Band bottom of a centred rectangular array of quantum dots with plane group c2mm

A particle in the infinite continuum has H = −∇²/(4π²) + V. The cell is spanned by perpendicular vectors of lengths 1 and 0.8, with the extra translation (1/2, 1/2). With centres in fractional coordinates, V = −8 in discs of radius 0.04 centred at (0.2, 1/2) and (0.3, 0); V = −8 in discs of radius 0.05 centred at (0.1, 1/4), (0.1, 3/4), (0.4, 1/4) and (0.4, 3/4); and V = 0 elsewhere. Bound its least energy E₀.

Bounds are rounded outwards (lower ones down, upper ones up), and each term in a sum's upper bound is rounded up. Percentage widths come from the printed numbers.

The discs fill f = 4×π×0.04²/0.8 ≈ 0.02513 and 8×π×0.05²/0.8 ≈ 0.07854 of the cell. So ⟨V⟩ ≈ −0.8294, its variance is σ² ≈ 5.947, and −8 ≤ E₀ ≤ −0.829. Wave vectors are listed in the reciprocal basis, so exp(2πi G·r) is periodic for integers G = (h, j) with h + j even, and |G|² = h² + 1.5625j². The ground state is periodic, and every wave but the constant has kinetic energy t = |G|² ≥ 2.5625. Temple's bound fails, since 2.5625 − 8 doesn't exceed ⟨V⟩. Capping all those t at 2.5625 lowers H to 2.5625 + V minus 2.5625 times the projector on the constant. So E is a lower bound if 2.5625 + V − E is positive, with harmonic mean at least 2.5625. At E = −5.804 that mean is 1/(0.02513/0.3665 + 0.07854/0.3665 + 0.89633/8.3665) ≈ 2.5641.

The Fourier coefficients are V(G) = Σ V f F S, where F = 2J₁(x)/x at x = 2π|G| × radius, and S is the mean of exp(−2πi G·r) over the centres. Let w sum |V(G)|² over a set of equivalent G, so that by Parseval the w total σ². Off the constant, H ≥ t − 8, so by the Schur complement any E below −5.4375 with Σ w/(t − 8 − E) ≤ ⟨V⟩ − E is a lower bound. Try E = −5.442, with F and w calculated from unrounded values:

G | count | t | x | F | S | w | w/(t − 2.558) ≤
(1, 1) | 4 | 2.5625 | 0.40, 0.50 | 0.980, 0.969 | −0.309, 0 | 0.014827 | 3.2949
(2, 0) | 2 | 4 | 0.50, 0.63 | 0.969, 0.951 | −0.809, 0.309 | 0.00148 | 0.0011
(0, 2) | 2 | 6.25 | 0.63, 0.79 | 0.951, 0.925 | 1, −1 | 0.3039 | 0.0824
(2, 2) | 4 | 10.25 | 0.80, 1.01 | 0.921, 0.879 | −0.809, −0.309 | 0.4108 | 0.0535
(3, 1) | 4 | 10.5625 | 0.82, 1.02 | 0.919, 0.875 | 0.809, 0 | 0.0894 | 0.0112
(1, 3) | 4 | 15.0625 | 0.98, 1.22 | 0.886, 0.825 | −0.309, 0 | 0.0121 | 0.0010
(4, 0) | 2 | 16 | 1.01, 1.26 | 0.879, 0.815 | 0.309, −0.809 | 0.259 | 0.0193
(4, 2) | 4 | 22.25 | 1.19, 1.48 | 0.834, 0.749 | 0.309, 0.809 | 0.7493 | 0.0381

The remaining 4.106, or 69% of σ², has t ≥ 23.0625 and adds at most 0.2003. The total, 3.7018, is under ⟨V⟩ − E ≥ 4.6126, so E₀ ≥ −5.442, which beats −5.804.

Now keep all waves below t = Λ, and write [g] for a function's matrix in them. Schur's bound subtracts ([V²] − [V]²)/(Λ − 8 − E) from [V]. Capping the kinetic energy at Λ replaces [V] by [1/(Λ + V − E)]⁻¹ − Λ + E, since a positive g is at least [1/g]⁻¹. Either way, E is a lower bound if t plus that matrix has no eigenvalue below E.

waves | Λ | Ritz (upper) | Schur | capped | width/(⟨V⟩ − E₀) | time
1 | 2.56 | −0.82 | −6.49 | −5.81 | 1683% | 7 ms
9 | 10.25 | −0.88 | −2.38 | −2.08 | 405% | 6 ms
23 | 22.25 | −0.95 | −1.39 | −1.33 | 128% | 9 ms
67 | 56.25 | −1.098 | −1.170 | −1.164 | 22% | 17 ms
199 | 160 | −1.123 | −1.135 | −1.135 | 4.0% | 84 ms
593 | 478 | −1.1259 | −1.1281 | −1.1280 | 0.71% | 0.8 s

So −1.1280 ≤ E₀ ≤ −1.1259. The table's percentages take ⟨V⟩ − E₀ as 0.2965. From 67 waves on, the width falls about as Λ^−1.6. The Ritz state has kinetic energy 0.37, and 3.2% and 16% of its weight in the two sets of discs, which fill 2.5% and 7.9%.

Second-order perturbation theory has Σw/t ≈ 0.0058 + 0.0004 + 0.0486 + 0.0401 + 0.0085 + 0.0008 + 0.0162 + 0.0337, plus at most 0.1781. Its energy, in [−1.162, −0.983], isn't placed on either side of E₀ by these bounds.

At other strengths:

V scaled by | ⟨V⟩ | capped, one wave | E₀ from 199 waves
−1 | 0.829 | 0.205 | [0.6391, 0.6439]
0.25 | −0.207 | −0.501 | [−0.2231, −0.2226]
1 | −0.829 | −5.804 | [−1.135, −1.123]
4 | −3.318 | −29.724 | [−11.53, −11.19]